An undecomino in the magnetic field B = 2

· ■ ■ · ·
· ■ ■ ■ ■
■ ■ ■ ■ ·
· ■ · · ·

These unit squares have the origin at the picture's lower left corner. Bound the lowest eigenvalue λ₁ of the continuum (−i∇ − A)², with curl A = B and hard walls.

Bounds, including that on |A|, are rounded outwards (lower ones down, upper ones up). Percentages come from the printed bounds.

The flux is 2×11/2π = 3.50 quanta. Take A = B(−0.6y + 1.2, 0.4x − 0.9).

hull corner | A/B | squared
(0, 2) | (0, −0.9) | 0.81
(0, 1) | (0.6, −0.9) | 1.17
(1, 0) | (1.2, −0.5) | 1.69
(2, 0) | (1.2, −0.1) | 1.45
(4, 1) | (0.6, 0.7) | 0.85
(5, 2) | (0, 1.1) | 1.21
(5, 3) | (−0.6, 1.1) | 1.57
(3, 4) | (−1.2, 0.3) | 1.53
(1, 4) | (−1.2, −0.5) | 1.69

So |A| ≤ 1.3B, and by the triangle inequality no √λₙ moves faster than 1.3 per unit of B. If the bound so carried for level n exceeds Ritz value n − 1, Lehmann–Goerisch restores tight lower bounds below n. Each step thus spends at least one level. At B = 0, where Lehmann–Goerisch starts the chain from Liu's bound on a higher level, 2.5922 ≤ λ₁ ≤ 2.5925. Each row carries one bound to the next field, checks it against the Ritz value below it, and encloses λ₁ there.

at the old B | new B | carried bound | Ritz | λ₁
λ₃₁ ≥ 45.14 | 0.02 | (√45.14 − 0.026)² ≥ 44.79 | λ₃₀ ≤ 43.98 | 2.592 to 2.593
λ₂₈ ≥ 42.35 | 0.06 | (√42.35 − 0.052)² ≥ 41.67 | λ₂₇ ≤ 40.88 | 2.592 to 2.593
λ₂₆ ≥ 39.90 | 0.1 | (√39.90 − 0.052)² ≥ 39.24 | λ₂₅ ≤ 38.48 | 2.593 to 2.594
λ₂₅ ≥ 38.09 | 0.12 | (√38.09 − 0.026)² ≥ 37.76 | λ₂₄ ≤ 37.25 | 2.593 to 2.595
λ₂₄ ≥ 36.88 | 0.16 | (√36.88 − 0.052)² ≥ 36.25 | λ₂₃ ≤ 35.53 | 2.595 to 2.596
λ₂₂ ≥ 35.08 | 0.3 | (√35.08 − 0.182)² ≥ 32.95 | λ₂₁ ≤ 32.45 | 2.603 to 2.604
λ₂₁ ≥ 32.17 | 0.42 | (√32.17 − 0.156)² ≥ 30.42 | λ₂₀ ≤ 30.01 | 2.613 to 2.614
λ₁₉ ≥ 29.35 | 0.46 | (√29.35 − 0.052)² ≥ 28.78 | λ₁₈ ≤ 28.42 | 2.617 to 2.619
λ₁₈ ≥ 28.23 | 0.54 | (√28.23 − 0.104)² ≥ 27.13 | λ₁₇ ≤ 26.81 | 2.627 to 2.628
λ₁₇ ≥ 26.56 | 0.58 | (√26.56 − 0.052)² ≥ 26.02 | λ₁₆ ≤ 25.60 | 2.632 to 2.634
λ₁₆ ≥ 25.48 | 0.68 | (√25.48 − 0.13)² ≥ 24.18 | λ₁₅ ≤ 23.82 | 2.648 to 2.649
λ₁₅ ≥ 23.71 | 0.72 | (√23.71 − 0.052)² ≥ 23.20 | λ₁₄ ≤ 22.74 | 2.654 to 2.656
λ₁₄ ≥ 22.62 | 0.86 | (√22.62 − 0.182)² ≥ 20.92 | λ₁₃ ≤ 20.71 | 2.681 to 2.682
λ₁₃ ≥ 20.64 | 0.92 | (√20.64 − 0.078)² ≥ 19.93 | λ₁₂ ≤ 19.83 | 2.694 to 2.695
λ₁₂ ≥ 19.68 | 1.04 | (√19.68 − 0.156)² ≥ 18.32 | λ₁₁ ≤ 18.20 | 2.722 to 2.723
λ₁₁ ≥ 18.13 | 1.18 | (√18.13 − 0.182)² ≥ 16.61 | λ₁₀ ≤ 16.39 | 2.759 to 2.760
λ₁₀ ≥ 16.34 | 1.28 | (√16.34 − 0.13)² ≥ 15.30 | λ₉ ≤ 15.10 | 2.788 to 2.789
λ₉ ≥ 15.05 | 1.32 | (√15.05 − 0.052)² ≥ 14.64 | λ₈ ≤ 14.33 | 2.800 to 2.802
λ₈ ≥ 14.26 | 1.42 | (√14.26 − 0.13)² ≥ 13.29 | λ₇ ≤ 13.16 | 2.833 to 2.834
λ₇ ≥ 13.11 | 1.52 | (√13.11 − 0.13)² ≥ 12.18 | λ₆ ≤ 11.91 | 2.867 to 2.869
λ₆ ≥ 11.85 | 1.7 | (√11.85 − 0.234)² ≥ 10.29 | λ₅ ≤ 10.11 | 2.935 to 2.936
λ₅ ≥ 10.06 | 1.8 | (√10.06 − 0.13)² ≥ 9.252 | λ₄ ≤ 9.033 | 2.976 to 2.977
λ₄ ≥ 8.983 | 2 | (√8.983 − 0.26)² ≥ 7.492 | λ₃ ≤ 6.593 | 3.06383 to 3.06427

After 23 steps with 1956 quintic functions (17 s), 3.06383 ≤ λ₁ ≤ 3.06427, a width of 0.093% of the magnetic shift, which is about 3.06427 − 2.5922 = 0.47207. Also 4.914 ≤ λ₂ ≤ 4.917 and 6.585 ≤ λ₃ ≤ 6.593. The Landau bound λ₁ ≥ B reaches 65% of λ₁, and the diamagnetic bound, which is the field-free 2.5922, reaches 85%. Uncertified, the field-free state has the position covariance C ≈ [0.301, −0.024; −0.024, 0.277], so its shift B² det C/tr C ≈ 0.573 in the best linear gauge is 1.21 times the true one.